Second-order bounds on the inverse-distance sum at Al in triplet GaAl

GaAl has a bond of 2.74 Å, with z pointing from Ga to Al. Ĥ is the Coulomb Hamiltonian of 6 electrons (38 more are frozen) in 8 orbitals: 10σ² 11σ² 12σ¹ 5π¹ of Hartree–Fock (ROHF) in cc-pVTZ, and the 4 virtual combinations closest to the STO-3G space. Its rounded integrals define a finite-basis problem, not the continuum one. Energies are in Eh, with totals counted from E(ROHF) = −2165.164 Eh. The spin-averaged Fock levels are 10σ −0.485 (66% on Ga), 11σ −0.351 (61% on Al), 12σ −0.102 (58% on Ga), 5π −0.090/0.109, 6π 0.225/0.262 and 13σ 0.386 (59% on Al). Percentages are uncertified weights of orbitals on atoms and, below, of vectors in excitations i → a of the ROHF determinant (only the largest are listed).

ψ is the lowest of 384 ³B₁ states (in C₂v), and A is the inverse-distance sum at Al, Σ1/r over the active electrons, with r measured from the Al nucleus (in a₀⁻¹). Operators are projected on these states. Enclose ⟨A⟩ in ψ with a width quadratic in the error of the trial states φ: configuration interaction truncated by excitation rank. A sharp floor under the second level may be used. Bounds are rounded outwards. Widths are taken from the printed bounds; other table entries, intermediate steps and diagnostics use unrounded values.

As exceptions, shares of the width and ratios quoted in the text come from the printed numbers. The bound s on the sine of φ's angle to ψ is rounded up.

The one-electron matrix of A has the rounded eigenvalues 0.149, 0.182, 0.201, 0.253, 0.49, 0.549, 0.638, 0.68. Filling the unrounded ones from either end with 4 up spins and 2 down spins gives A₋ = 1.11 ≤ A ≤ A₊ = 3.68. The second ³B₁ level (80% 11σ → 12σ), rounded down, is β = 0.090. A verified Cholesky factorization of Ĥ − β plus a rank-one term proves that only ψ lies below it (this step needs the whole matrix, and is not timed below). Let E and a be the means in φ, r = (Ĥ − E)φ, σ = ‖r‖ and f = (A − a)φ. By Temple and Eckart, the sine of φ's angle to ψ is at most s = σ/√(σ² + (β − E)²).

For x ⊥ φ, subtracting [Ĥ, |x⟩⟨φ| − |φ⟩⟨x|] from A leaves ⟨A⟩ unchanged since ψ is an eigenstate (the hypervirial theorem). In φ, the mean becomes a′ = a − 2⟨r, x⟩ and the spread ρ = ‖f − Kx‖, where K is Ĥ − E projected off φ. Splitting ψ along and across φ then puts ⟨A⟩ between a′ ∓ 2sρ + s²(A∓ − a′ ∓ 2σ‖x‖), and solving Kx ≈ f removes the term linear in s.

CISDTQ has E = −0.0420 and σ = 0.004099, so s = 0.004099/√(0.004099² + 0.1320²) ≈ 0.0311. It has a = 1.98964, ‖f‖ = 0.2326 and ⟨r, f⟩ = −1.11×10⁻⁶. On f, K has mean 0.43213 and root mean square 0.45756, so the best multiple is x = (0.43213/0.45756²) f = 2.06 f, with ρ = 0.2326×√(1 − (0.43213/0.45756)²) ≈ 0.0765. With x minimizing ρ among m vectors f, Kf, …:
m | ms | ρ | ‖x‖ | a′ | 2sρ | lower | upper
0 | – | 0.233 | 0 | 1.98964 | 0.0144 | 1.974 | 2.006
1 | 1 | 0.0765 | 0.480 | 1.98964 | 0.00475 | 1.984 | 1.997
2 | 3 | 0.0385 | 0.575 | 1.98970 | 0.00239 | 1.9864 | 1.9938
4 | 5 | 0.0151 | 0.626 | 1.98966 | 0.000934 | 1.9878 | 1.9923
8 | 8 | 0.00164 | 0.647 | 1.98966 | 0.000102 | 1.9887 | 1.9914
16 | 11 | 4.15×10⁻⁵ | 0.648 | 1.98966 | 2.58×10⁻⁶ | 1.9888 | 1.9913

At m = 8 the bounds are 1.98966 − 0.000102 − 0.000963×(0.880 + 0.0053) and 1.98966 + 0.000102 + 0.000963×(1.690 + 0.0053). The two terms in ρ are then 7.6% of the width, against 90% at m = 0. The last x is 55% 5π → 6π and 23% 12σ → 13σ, and its largest contributions to a′ − a are 7.5×10⁻⁶ (10σ² 11σ 12σ → 5π 6π 13σ²), 5.3×10⁻⁶ (10σ² 11σ² → 5π 6π 13σ²) and −4.9×10⁻⁶ (10σ² 11σ² → 5π 6π³).

Diagonalization gives 1.98966, from which these errors are counted. Each row uses the first m within 15% of its best width (before clipping to A's range), and the last column divides its width by 0.0133, the distance from ROHF's 1.9764 to the uncertified true 1.9897 (A₋ or A₊ marks a bound no better than that):
φ | dimension | σ | s | error of a | of the last a′ | width at m = 0 | m used | lower | upper | relative width
ROHF | 1 | 0.174 | 0.888 | −0.013 | −0.0085 | 2.6 | 1 | A₋ | A₊ | 190
CIS | 11 | 0.164 | 0.866 | −0.0099 | −0.0077 | 2.6 | 1 | A₋ | 3.6 | 190
CISD | 81 | 0.0424 | 0.309 | −0.0014 | −0.00037 | 0.55 | 4 | 1.88 | 2.17 | 22
CISDT | 221 | 0.0330 | 0.245 | −0.00056 | −0.00018 | 0.39 | 4 | 1.92 | 2.11 | 14
CISDTQ | 349 | 0.00410 | 0.0311 | −2.6×10⁻⁵ | −2.9×10⁻⁶ | 0.032 | 8 | 1.9887 | 1.9914 | 0.20
CISDTQ5 | 383 | 0.00177 | 0.0135 | −4.6×10⁻⁶ | −5.8×10⁻⁷ | 0.014 | 16 | 1.98950 | 1.98998 | 0.036

From CIS to CISDTQ5, s falls 64-fold, the plain width 190-fold and the corrected one 5200-fold. The ROHF value, 1.976409, is first excluded by CISDTQ, and CISDTQ5 proves that correlation in this space raises ⟨A⟩ by 0.01309 to 0.01358 a₀⁻¹. Of the uncertified shift, 0.0133, changes of occupation (chiefly 10σ −0.039, 11σ −0.061, 5π +0.030, 6π +0.047 and 13σ +0.018) supply 0.0074. The other 0.0059 is off-diagonal, A_pq times the density matrix, with its largest terms from 10σ–12σ (2×0.0394×0.0380 ≈ 0.0030), 11σ–12σ (2×0.0690×(−0.0214) ≈ −0.0030) and 5π–6π (2×0.144×0.00857 ≈ 0.0025).

Changing Ga–Al from 2.74 Å, with new orbitals, CISDTQ5 gives:
Ga–Al | ROHF | range | s | m | ρ | a′ | lower | upper
2.40 Å | 2.068 | [1.22, 3.78] | 0.012 | 8 | 0.00082 | 2.08167 | 2.08154 | 2.08192
3.20 Å | 1.884 | [0.98, 3.58] | 0.017 | 16 | 3.8×10⁻⁵ | 1.89717 | 1.89691 | 1.89764
3.70 Å | 1.81 | [0.87, 3.51] | 0.022 | 8 | 0.0021 | 1.8244 | 1.8238 | 1.8253
4.40 Å | 1.735 | [0.76, 3.45] | 0.032 | 8 | 0.0024 | 1.7533 | 1.7521 | 1.7552

So ⟨A⟩ falls at each step from 2.40 Å to 4.40 Å.